Enclosing the natural occupation numbers of NaCN

NaCN is linear, in the order Na–C–N along z. It has Na–C = 2.23 Å and C–N = 1.17 Å. Ĥ is the Coulomb Hamiltonian of 10 electrons (14 more are frozen) in 9 orbitals: 6σ² 7σ² 8σ² 2π⁴ of Hartree–Fock (RHF) in cc-pVDZ, and the span of their 4 most occupied MP2 natural virtuals. Its rounded integrals define a finite-basis problem, not the continuum one. Energies are in mEh, with totals counted from E(RHF) = −254.182 Eh. The Fock levels are 6σ −1104 (58% on N), 7σ −525 (62% on N), 8σ −400 (50% on C), 2π −367 (55% on N), 3π 423 (54% on C), 9σ 620 and 10σ 1248 (56% on C). Percentages are uncertified weights of orbitals on atoms and, below, of vectors in excitations i → a of the RHF determinant (only the largest are listed).

ψ is the lowest of 1436 ¹A₁ states (in C₂v), and n₁ ≥ … ≥ n₉ are the eigenvalues of its spin-summed one-electron density matrix. Given sharp floors L under its energy and β under the next level, bound them from the energies E and occupations of trial states φ: configuration interaction truncated by excitation rank. Bounds are rounded outwards. Widths are taken from the printed bounds; other table entries, intermediate steps and diagnostics use unrounded values.

As an exception, sums of occupations come from their rounded bounds. The margin (±) from Weyl's inequality is rounded up.

The second ¹A₁ level (96% 2π → 3π), rounded down, is β = 273. A verified Cholesky factorization of Ĥ − β plus a rank-one term proves that only ψ lies below it (this step needs the whole matrix, and is not timed below). A converged Temple bound gives L ≈ −137.450. By Eckart, the angle between φ and ψ has sin²θ ≤ (E − L)/(β − L). Half of any orbital's occupation is a probability, sin²α, and no measurement separates two states by more than their angle, so α moves by at most θ. By min–max this holds for each n_k.

CISDTQ lies 0.34983 above L, so θ ≤ arcsin √(0.34983/410.450) ≈ 0.02920. Its n₆ = 0.0601 has α = 0.1743, so ψ's lies between 2 sin²(0.1743 − θ) and 2 sin²(0.1743 + θ), in [0.041, 0.082]. Its n₅ = 1.9457 has α = 1.4052, so ψ's lies between 2 sin²(1.4052 − θ) and 2 sin²(1.4052 + θ), in [1.925, 1.964]. Weyl's inequality with the trace distance gives only n₆ = 0.0601 ± 0.0584. The last column divides by the uncertified true n₆ = 0.0608.
φ | dimension | ms to find φ | E − L | θ ≤ | true θ (uncertified) | n₅ of φ | of ψ | n₆ of φ | of ψ | width/n₆
RHF | 1 | <0.1 | 137 | 0.618 | 0.28 | 2 | [1.330, 2] | 0 | [0, 0.670] | 11
CISD | 78 | 2 | 10.7 | 0.163 | 0.063 | 1.9569 | [1.814, 2] | 0.0475 | [0, 0.195] | 3.2
CISDT | 298 | 10 | 9.47 | 0.153 | 0.058 | 1.9566 | [1.824, 2] | 0.0490 | [0, 0.186] | 3.1
CISDTQ | 751 | 150 | 0.350 | 0.0292 | 0.0088 | 1.9457 | [1.925, 1.964] | 0.0601 | [0.041, 0.082] | 0.67
CISDTQ5 | 1163 | 300 | 0.236 | 0.0240 | 0.0071 | 1.9456 | [1.928, 1.961] | 0.0603 | [0.045, 0.078] | 0.54
CISDTQ56 | 1380 | 980 | 0.00343 | 0.00290 | 0.00075 | 1.9451 | [1.9432, 1.9470] | 0.0608 | [0.0588, 0.0628] | 0.066

With CISDTQ56's θ ≤ 0.00290:
occupation | φ's natural orbital | in φ | α | in ψ
n₁ | 77% 6σ | 1.9941 | 1.5166 | [1.9934, 1.9948]
n₂ | 72% 7σ | 1.9813 | 1.4738 | [1.9801, 1.9824]
n₃ | 60% 8σ | 1.9811 | 1.4734 | [1.9799, 1.9823]
n₄, n₅ | 100% 2π | 1.9451 | 1.4044 | [1.9432, 1.9470]
n₆, n₇ | 100% 3π | 0.0608 | 0.1752 | [0.0588, 0.0628]
n₈ | 100% 10σ | 0.0186 | 0.0966 | [0.0175, 0.0198]
n₉ | 100% 9σ | 0.0131 | 0.0810 | [0.0121, 0.0141]

The weak occupations, from n₆ on, add up to [0.147, 0.160], while 10 less the others gives [0.146, 0.161]. Between 0.02 and 1.98, a common rule for choosing active orbitals, lie n₄ to n₇, and n₃ remains undecided. Lowering L by 0.1 would widen n₆ to [0.050, 0.073], by 1 to [0.031, 0.100] and by 10 to [0.0008, 0.2102].

Varying Na–C, with new orbitals, CISDTQ56 gives:
Na–C | E − L | β − L | θ ≤ | n₅ of φ | of ψ | n₆ of φ | of ψ
1.90 Å | 0.00347 | 405 | 0.00293 | 1.9446 (2π) | [1.9427, 1.9466] | 0.0616 (3π) | [0.0596, 0.0637]
2.23 Å | 0.00343 | 410 | 0.00290 | 1.9451 (2π) | [1.9432, 1.9470] | 0.0608 (3π) | [0.0588, 0.0628]
2.60 Å | 0.00370 | 415 | 0.00299 | 1.9453 (2π) | [1.9432, 1.9472] | 0.0605 (3π) | [0.0584, 0.0626]
3.00 Å | 0.00405 | 418 | 0.00311 | 1.9455 (2π) | [1.9434, 1.9475] | 0.0602 (3π) | [0.0581, 0.0624]
3.60 Å | 0.00423 | 421 | 0.00317 | 1.9461 (2π) | [1.9440, 1.9482] | 0.0597 (3π) | [0.0575, 0.0619]